A donor and its image at an impenetrable interface

Let r₁ and r₂ be the distances from z = −0.25 and z = 0.25 on the axis. An electron is kept to z > 0, with ψ = 0 on the boundary and H = −½∇² − 0.8/r₁ − 1/r₂ (its own image is neglected), in effective atomic units. Enclose E, the lowest level with L_z = 0, in the 3D continuum.

Bounds are rounded outwards (lower ones down, upper ones up), as are the least and greatest ratios before they are added. Gaps come from the printed numbers.

Removing the wall and merging the charges gives E ≥ −81/50. Dropping the image and moving the wall up to the nucleus instead gives E ≤ −1/8.

With ξ, η = (r₁ ± r₂)/0.5 and ψ = f(ξ)g(η), 2r₁r₂(H − ε)ψ/ψ = α(ξ) + β(η), where
  αf = (1 − ξ²)f″ − 2ξf′ − (0.125εξ² + 0.9ξ)f,
  βg = (η² − 1)g″ + 2ηg′ + (0.125εη² − 0.1η)g.
For positive f and g that vanish at the wall, min α + min β ≥ 0 proves E ≥ ε, and max α + max β ≤ 0 proves E ≤ ε, since (H − ε)ψ/ψ then has one sign (Barta). Write ε = −p²/0.125. Put t = (ξ − 1)/(ξ + 1) in f and η = 1 − t in g, with derivatives in t from now on. The form f = e^(−pξ)(ξ + 1)^σ u(t), with σ = 0.45/p − 1, keeps α bounded. When a quotient's numerator and denominator are expanded in t^j(1 − t)^(n − j), it is a weighted mean of the ratios of their coefficients.

At p = 0.233:
  54289αu = −(54289t − 108578t² + 54289t³)u″ − (54289 − 58053.348t − 46833t²)u′ − (71175.130479 + 47089t)u,
  u = 2 + t,
  α = (−196639.260958 − 107299.782479t − 256t²)/[54289(2 + t)],
  with ratios −196639.260958/108578 ≈ −1.8110, −500578.304395/271445 ≈ −1.8441, −304195.043437/162867 ≈ −1.8678.
  βg = −(2t − t²)g″ − (2 − 2t)g′ − (0.154289 − 0.208578t + 0.054289t²)g, and a finite β needs g″(1) = 0,
  g = (1 − t)(63 − 2t + t²) = 63 − 65t + 3t² − t³,
  β = (120.279793 − 10.551008t + 8.008348t² + 0.317156t³ − 0.054289t⁴)/(63 − 2t + t²),
  with ratios 120.279793/63 ≈ 1.9092, 470.568164/250 ≈ 1.8823, 698.034082/373 ≈ 1.8714, 465.8/248 ≈ 1.8782, 118/62 ≈ 1.9032.
Since −1.868 + 1.871 > 0, E ≥ −0.4344.

At p = 0.23:
  529αu = −(529t − 1058t² + 529t³)u″ − (529 − 532.68t − 483t²)u′ − (710.7759 + 484t)u,
  u = 5 + 3t,
  α = (−5140.8795 − 2954.2877t − 3t²)/[529(5 + 3t)],
  with ratios −5140.8795/2645 ≈ −1.9436, −13236.0467/6877 ≈ −1.9247, −8098.1672/4232 ≈ −1.9136.
  βg = −(2t − t²)g″ − (2 − 2t)g′ − (0.1529 − 0.2058t + 0.0529t²)g,
  g = (1 − t)(63 − 2t + t²) = 63 − 65t + 3t² − t³,
  β = (120.3673 − 10.7288t + 8.1028t² + 0.3116t³ − 0.0529t⁴)/(63 − 2t + t²),
  with ratios 120.3673/63 ≈ 1.9106, 470.7404/250 ≈ 1.8830, 698.1202/373 ≈ 1.8716, 465.8/248 ≈ 1.8782, 118/62 ≈ 1.9032.
Since −1.913 + 1.911 < 0, E ≤ −0.4232.

Polynomials fitted to flatten α and β do better, and are checked exactly. Numerical solutions guide the fits and each ε. The ranges are taken at ε ≈ E, and gaps are relative to the free level's binding 1/2 for charge 1.
degree | range of α | range of β | lower | upper | relative gap | seconds
2 | 2.3e-5 | 0.15 | −0.437 | −0.410 | 0.054 | 0.1
3 | 2.2e-6 | 0.025 | −0.4292 | −0.4251 | 0.0082 | 0.1
4 | 4.3e-7 | 0.0061 | −0.42812 | −0.42711 | 0.0020 | 0.1
6 | 2.3e-8 | 2.2e-4 | −0.427660 | −0.427623 | 7.4e-5 | 0.1
8 | 1.9e-9 | 8.1e-6 | −0.4276428 | −0.4276413 | 3.0e-6 | 0.2
11 | 7.5e-11 | 5.2e-8 | −0.4276420555 | −0.4276420469 | 1.7e-8 | 0.2
α and β approach the separation constants −1.893 and 1.893 (uncertified).

Varying the nucleus's z:
nucleus's z | lower | upper
0.175 | −0.41804 | −0.41803
0.225 | −0.42416 | −0.42415
0.25 | −0.42765 | −0.42764
0.35 | −0.44448 | −0.44447